Ring puckering of 3,3-dichlorocyclobutanone

Let x measure the puckering of the four-membered ring in 3,3-dichlorocyclobutanone (SMILES O=C1CC(Cl)(Cl)C1), as mass-weighted distance from planarity along a relaxed path, in units of 4 √u Å. In cm⁻¹, on the whole line,

H = −1.05 d²/dx² + V, V = −664.9x² + 517.8x⁴.

V was fitted to MP2/def2-TZVP energies for |x| ≤ 1.2 (rms error 0.6 cm⁻¹); the rounded numbers define H. Bound the lowest even and odd levels, E₀ and E₁, and their difference δ. All claims are about this model, not about experiment.

Bounds, including derived ones and any figure marked "at most", are rounded outwards (lower ones down, upper ones up). Widths, ratios and the percentage come from the printed numbers.

V has minima of −213.45 at x = ±0.801, with harmonic quantum 74.73. A tangent to V as a function of x² is an oscillator that lies under it:

V ≈ −213.88 + 0.68012x² + 517.8(x² − 0.6427)².

Dropping the last term gives E₀ ≥ −213.1, from −213.88 + √(1.05·0.68012). That falls short of the best upper bound below by 99% of the zero-point energy, 36.51. The tangent at x² = 0.6475 gives E₁ ≥ −209.8, from −217.09 + 3√(1.05·5.651).

Bazley and Fox keep part of what was dropped: R² ≥ RPR for any projector P. For that take

V = −1014.888 + 784.94x² + 517.8(x² − 1.4)².

Its oscillator has states |n⟩ at −1014.888 + 28.7087(2n + 1), and R = x² − 1.4 has ⟨n|R|n⟩ = 0.01829(2n + 1) − 1.4 and ⟨n + 2|R|n⟩ = 0.01829√((n + 1)(n + 2)). The rest of V is 517.8R². With P on the first N states of a given parity, only finitely many levels move. For N = 1, R|0⟩ = −1.382|0⟩ + 0.02586|2⟩, so the even block is

[2.37, −18.50; −18.50, −871.00],

with lowest eigenvalue at least −871.4; the first unmoved even level is −756.5. The smaller of the two bounds E₀, and is still below the tangent bound. Upper ends in the table are Ritz values in the same N + 1 states.

N | E₀ | E₁ | δ | width/final δ | time
1 | [−872, −26] | [−815, −42] | [−789, 830] | 8900000 | 10 ms
3 | [−643, −105] | [−586, −121] | [−481, 522] | 5500000 | 10 ms
6 | [−305, −170] | [−251, −174] | [−81, 131] | 1200000 | 20 ms
9 | [−177.05, −176.94] | [−176.997, −176.940] | [−0.06, 0.11] | 930 | 20 ms
12 | [−176.94375, −176.94355] | [−176.943469, −176.943377] | [0.00008, 0.00038] | 1.6 | 20 ms
15 | [−176.94356914, −176.94356867] | [−176.943386575, −176.943386512] | [0.00018209, 0.00018263] | 0.0030 | 20 ms
18 | [−176.943568726, −176.943568725] | [−176.943386522, −176.943386520] | [0.0001822030, 0.0001822060] | 1.6×10⁻⁵ | 30 ms

The two brackets separate at N = 12. At N = 6 the lower bound on E₀ is off by at most 130 and the upper one by at most 7.0. The last row also gives E₂ in [−107.82926, −107.82925] and E₃ in [−107.80489, −107.80488]. Since E₀ < V(0) = 0, the ground state of 3,3-dichlorocyclobutanone dips at planarity; the higher eigenvalues of the last row's matrices show that exactly 7 levels lie below the barrier. The splitting is 5.4623 to 5.4624 MHz. E₃ − E₂ is 130 times δ. The semiclassical estimate 74.73·exp(−11.755)/√(eπ) = 0.000201, with the barrier integral at the harmonic level, is 1.10 times δ.

With the same V and other masses, and R chosen afresh for each:

change | kinetic coefficient | N | E₀ | δ | lower end/0.0001822030
D for H throughout | 0.96 | 18 | [−178.505, −178.504] | [8.8945×10⁻⁵, 8.8948×10⁻⁵] | 0.488
T for H throughout | 0.887 | 18 | [−179.829, −179.828] | [4.5992×10⁻⁵, 4.5994×10⁻⁵] | 0.252

Gaps and ratios use the printed bounds unless stated. Intermediate decimals and uncertified values are each rounded from full precision. The final bounds are the row N = 18, and the worked block is the row N = 1.